Ground-state bootstrap of a soft mode with three components

On the whole of ℝ³, with ħ = 1, H = ½(p_x² + p_y² + p_z²) + V and
  V = −(x² + y² + z²) + 0.25(x² + y² + z²)² − xy.
Bound the ground energy E₀ on both sides.

Bounds, including derived ones, are rounded outwards (lower ones down, upper ones up). Widths, growth factors and percentages come from the printed numbers, and keep two significant digits.

Expanded, V = 0.25x⁴ + 0.5x²y² + 0.5x²z² + 0.25y⁴ + 0.5y²z² + 0.25z⁴ − x² − xy − y² − z². The ground state is invariant under z → −z, (x, y) → (−x, −y) and (x, y) → (y, x). The partial derivatives of V are
  V_x = x³ + xy² + xz² − 2x − y
  V_y = x²y + y³ + yz² − x − 2y
  V_z = x²z + y²z + z³ − 2z
Stationarity, ⟨[H, O]⟩ = 0, gives
  O = xp_x: ⟨p_x²⟩ = ⟨x⁴⟩ + ⟨x²y²⟩ + ⟨x²z²⟩ − 2⟨x²⟩ − ⟨xy⟩
  O = zp_z: ⟨p_z²⟩ = ⟨x²z²⟩ + ⟨y²z²⟩ + ⟨z⁴⟩ − 2⟨z²⟩
So E₀ = ⟨ε⟩, with ε = 0.75x⁴ + 1.5x²y² + 1.5x²z² + 0.75y⁴ + 1.5y²z² + 0.75z⁴ − 2x² − 2xy − 2y² − 2z².

Every state has ⟨O†O⟩ ≥ 0, and the ground state also has ⟨O†[H, O]⟩ ≥ 0, as O cannot lower its energy. For O = ∂_x + W, with a polynomial W, these are ⟨P⟩ ≥ 0 and ⟨N⟩ ≥ 0, where
  P = xV_x + W² − W_x, N = ½V_xx − 2WV_x + 0.5|∇W|², and likewise in the other variables.

From below:
  O = ∂_x + 0.8x − 0.6y: P₁ = x⁴ + x²y² + x²z² − 1.36x² − 1.96xy + 0.36y² − 0.8
  O = ∂_y − 0.6x + 0.8y: P₂ = x²y² + y⁴ + y²z² + 0.36x² − 1.96xy − 1.36y² − 0.8
  O = ∂_z + z: P₃ = x²z² + y²z² + z⁴ − z² − 1
  ε − 0.5P₁ − 0.5P₂ − 0.5P₃ = 0.25x⁴ + 0.5x²y² + 0.5x²z² + 0.25y⁴ + 0.5y²z² + 0.25z⁴ − 1.5x² − 0.04xy − 1.5y² − 1.5z² + 1.3
This equals −1.04 + 0.02y²z² + vᵀGv, where the positive pivots of G's Gaussian elimination show that it is a sum of squares:
  v = (y², xy, x² + z², 1), G = [0.25, 0, 0.24, −0.75; 0, 0.02, 0, −0.02; 0.24, 0, 0.25, −0.75; −0.75, −0.02, −0.75, 2.34], pivots ≈ 0.25, 0.020, 0.020, 0.024
Hence E₀ ≥ −1.04.

From above:
  O = ∂_x + 1.2x − 0.2y: N₄ = −2.4x⁴ + 0.4x³y − 2.4x²y² − 2.4x²z² + 0.4xy³ + 0.4xyz² + 6.3x² + 1.6xy + 0.1y² + 0.5z² − 0.26
  O = ∂_y − 0.2x + 1.2y: N₅ = 0.4x³y − 2.4x²y² + 0.4xy³ + 0.4xyz² − 2.4y⁴ − 2.4y²z² + 0.1x² + 1.6xy + 6.3y² + 0.5z² − 0.26
  O = ∂_z + 1.3z: N₆ = −2.6x²z² − 2.6y²z² − 2.6z⁴ + 0.5x² + 0.5y² + 6.7z² − 0.155
  −ε − 0.39N₄ − 0.39N₅ − 0.34N₆ = 0.186x⁴ − 0.312x³y + 0.372x²y² + 0.32x²z² − 0.312xy³ − 0.312xyz² + 0.186y⁴ + 0.32y²z² + 0.134z⁴ − 0.666x² + 0.752xy − 0.666y² − 0.668z² + 0.2555
This equals −0.6 + Σ vᵀGv:
  v = (z², y², xy, x², 1), G = [0.134, 0.133, −0.15, 0.133, −0.334; 0.133, 0.186, −0.156, 0.09, −0.333; −0.15, −0.156, 0.192, −0.156, 0.376; 0.133, 0.09, −0.156, 0.186, −0.333; −0.334, −0.333, 0.376, −0.333, 0.8555], pivots ≈ 0.13, 0.054, 0.023, 0.014, 0.023
  v = (yz, xz), G = [0.054, −0.006; −0.006, 0.054], pivots ≈ 0.054, 0.053
Hence E₀ ≤ 0.6.

Give weight 1 to x, y and z and weight 2 to each momentum. Both conditions, for all O up to a total weight, and stationarity, for products of two such O, form a semidefinite program in the moments. Its least and greatest ⟨H⟩ bound E₀, and its duals are checked exactly. The width between the bounds is relative to the zero-point energy, E₀ − min V ≈ 2.08.

constraints | free moments | lower | upper | width | seconds
⟨V⟩ with position moments only | 9 | −2.2501 | none | — | 0.06
weight 2, without ⟨O†[H, O]⟩ ≥ 0 | 9 | −0.99 | none | — | 0.07
weight 2 (13 operators) | 9 | −0.99 | 0.44 | 0.69 | 0.1
weight 3 (32 operators) | 22 | −0.227 | 0.16 | 0.19 | 0.2
weight 4 (71 operators) | 43 | −0.1724 | −0.093 | 0.038 | 0.7
weight 5 (140 operators) | 81 | −0.1711739 | −0.17083 | 1.7×10⁻⁴ | 4
weight 6 (259 operators) | 137 | −0.17116510 | −0.17116444 | 3.2×10⁻⁷ | 26

Trial states give E₀ ≤ −0.005 (Hartree product) and E₀ ≤ −0.17116486 (24 oscillator states a variable). The bootstrap's upper bound passes the first at weight 4.

With constraints left out at weight 5, each bound's distance from the opposite end of the best interval, [−0.17116510, −0.17116486], grows by the factor in brackets:

restriction | lower | upper
no O above weight 2 mixes variables | −0.40 (×25000) | 0.26 (×1300)
no O above weight 2 mixes three variables | −0.171207 (×4.7) | −0.1623 (×26)
⟨O†O⟩ only without momenta | −0.17139 (×25) | −0.149 (×66)
⟨O†O⟩ only to weight 4 | −0.17130 (×15) | −0.152 (×57)
no O of weight 5 acts on x or y | −0.1724 (×140) | −0.095 (×230)

The same constraints bound other means. The further columns are uncertified.

mean of | certified at weight 5 | a loose optimum at weight 2, without ⟨O†[H, O]⟩ ≥ 0 | Hartree product state
x² | [0.86780, 0.86822] | 1.28 | 0.93
z² | [0.55202, 0.55220] | 0.49 | 0.48
xy | [0.48483, 0.48531] | 0.93 | 0.53
y²z² | [0.39620, 0.39633] | 0.38 | 0.44
x⁴ | [1.6379, 1.6391] | 2.15 | 1.77
p_x² | [0.55699, 0.55751] | 0.41 | 0.68

O = x + y − 0.05x³ − 0.1x²y − 0.1xy² − 0.04xz² − 0.05y³ − 0.04yz² has zero mean, ⟨O[H, O]⟩ ≤ 0.5253 and ⟨O²⟩ ≥ 1.6882, so E₁ − E₀ ≤ 0.312 (diagonalization gives 0.296). The variance of z is at least 0.552, so the dipole sum rule makes its polarizability at least 4 × 0.552² ≥ 1.218. A Gaussian with variances 0.34, 0.34 and 0.45, centred at (0.77, 0.77, 0), gives E₀ ≤ 0.066, above the best upper bound by 11% of the zero-point energy.